Quantum bond vibrations in a C₁₆H₁₀²⁺ skeleton with one four-membered ring, two six-membered rings and one eight-membered ring

In a Su–Schrieffer–Heeger model without Coulomb terms, 14 π electrons in all, each of spin ½, move on 16 carbon atoms, bonded along 1–2–3–4–5–6–7–8–1, 2–16–15–3, 4–12–13–14–15, 5–9–10–11–12. The one-electron matrix h has −t on each of the 19 bonds, and each t is the coordinate of its own untruncated oscillator, with the potential (t − 1)²/κ and the quantum ω. In units of an unstrained bond's hopping, κ = 1 and ω = 0.05. Enclose the ground energy E, counted from the free oscillators' zero-point energy.

Bounds are rounded outwards (lower ones down, upper ones up), and both terms of a bond's energy are rounded so as to lower it. The tables' gaps come from the printed numbers.

At t = 1, det(x + h) = x¹⁶ − 19x¹⁴ + 141x¹² − 527x¹⁰ + 1062x⁸ − 1137x⁶ + 579x⁴ − 101x² + 4. The occupied Hückel levels are −2.556, −2.061, −1.811, −1.363, −1.271, −1.090, −0.472, which give −21.248. A Lewis structure that doubles 1–8, 2–16, 3–15, 4–12, 5–9, 6–7, 10–11, at t = 2, gives E ≤ −7·3 = −21.

At any geometry the electrons' energy is at least −tr|X| − 2μ, with X = h − μ, and tr|X| ≤ tr(A + XA⁻¹X)/2 for every matrix A > 0. That is quadratic in the t's, so H lies above a set of softened harmonic oscillators. For μ = 0 and a diagonal A, each atom adds −A/2. A bond gains −ct², with c the mean of 1/A on its two atoms, and its ground energy is −c/(1 − κc) + (ω/2)(√(1 − κc) − 1).
A = 2.5, as in McClelland's bound, gives E ≥ −16·1.25 − 19(0.6667 + 0.0057) = −32.7756. Better, take A = 2.4 on the ten atoms with two bonds and 2.8 on the six atoms with three bonds:
six bonds of type 2–2: c = 5/12, 1 − κc = 7/12, energy −0.7143 − 0.006
eight bonds of type 2–3: c = 65/168, 1 − κc = 103/168, energy −0.6311 − 0.0055
five bonds of type 3–3: c = 5/14, 1 − κc = 9/14, energy −0.5556 − 0.005
So E ≥ −(10·2.4 + 6·2.8)/2 − 6·0.7203 − 8·0.6366 − 5·0.5606 = −32.6176.

From above, relaxing the bonds to t = 1 + κp, with p the bond order, moves the levels to −3.88, −3.17, −2.91, −2.17, −2.05, −1.76, −0.93, at an elastic cost of 6.270. From the unrounded levels, that determinant gives E ≤ −27.459, and mixing in states with one phonon and one electron–hole pair gives E ≤ −27.507 (40 ms). The unrounded levels' HOMO–LUMO gap goes from 0.236 to 0.733. The tables give upper minus lower bound relative to the upper bound's gain over Hückel, here 6.259. The choice A = |X|, with μ at the Fermi level, makes the inequality exact at one geometry. At the relaxed one its diagonal is 2.14, 2.23, 2.13, 2.42, 2.42, 2.04, 2.17, 2.04, 2.12, 2.19, 2.13, 2.44, 2.11, 2.16, 2.33, 1.77. The first two rows are worked above, and the last bound is a separate certificate with a full matrix A.
A | E ≥ | gap
a number | −32.7756 | 84%
by number of bonds | −32.6176 | 82%
|X| with every t ≈ 1.56 | no bound: the oscillators are unstable | undefined
|X| at the relaxed geometry | no bound: the oscillators are unstable | undefined
optimized (0.4 s) | −27.772 | 4.2%

The optimized A leaves frequencies of 0.04 to 0.80 times ω. Against the determinant it loses 0.313, 28% of that in the potential's minimum and 72% in zero-point energy, while the phonon admixture gains 0.048. Uncertified:
bonds | Hückel p | relaxed t | mean t in the lower bound
1–2 | 0.61 | 1.59 | 1.56
1–8 | 0.65 | 1.70 | 1.66
2–3 | 0.45 | 1.44 | 1.39
2–16 | 0.37 | 1.35 | 1.44
3–4 | 0.51 | 1.54 | 1.56
3–15 | 0.39 | 1.35 | 1.39
4–5 | 0.50 | 1.49 | 1.47
4–12 | 0.54 | 1.54 | 1.53
5–6 | 0.44 | 1.37 | 1.46
5–9 | 0.64 | 1.68 | 1.61
6–7 | 0.73 | 1.80 | 1.70
7–8 | 0.56 | 1.48 | 1.54
9–10 | 0.62 | 1.61 | 1.63
10–11 | 0.69 | 1.70 | 1.67
11–12 | 0.57 | 1.59 | 1.57
12–13 | 0.48 | 1.43 | 1.47
13–14 | 0.75 | 1.80 | 1.75
14–15 | 0.53 | 1.47 | 1.52
15–16 | 0.59 | 1.66 | 1.55

one change | range of relaxed t | E ≥, relaxed A | E ≥, optimized A | E ≤ | gap
ω = 0.03 | as above | unstable | −27.681 | −27.488 | 3.1%
ω = 0.3 | as above | unstable | −28.781 | −27.704 | 17%
ω = 0.5 | as above | unstable | −29.477 | −27.829 | 25%
ω = 1 | as above | unstable | −31.017 | −28.075 | 43%
κ = 0.1 | 1.04 to 1.08 | −21.903 | −21.902 | −21.871 | 5.0%
κ = 0.2 | 1.07 to 1.15 | −22.554 | −22.552 | −22.494 | 4.7%
κ = 0.3 | 1.11 to 1.23 | −23.204 | −23.200 | −23.119 | 4.3%
κ = 1.2 | 1.41 to 1.98 | unstable | −29.115 | −28.768 | 4.6%
κ = 1.5 | 1.50 to 2.25 | unstable | −31.160 | −30.667 | 5.2%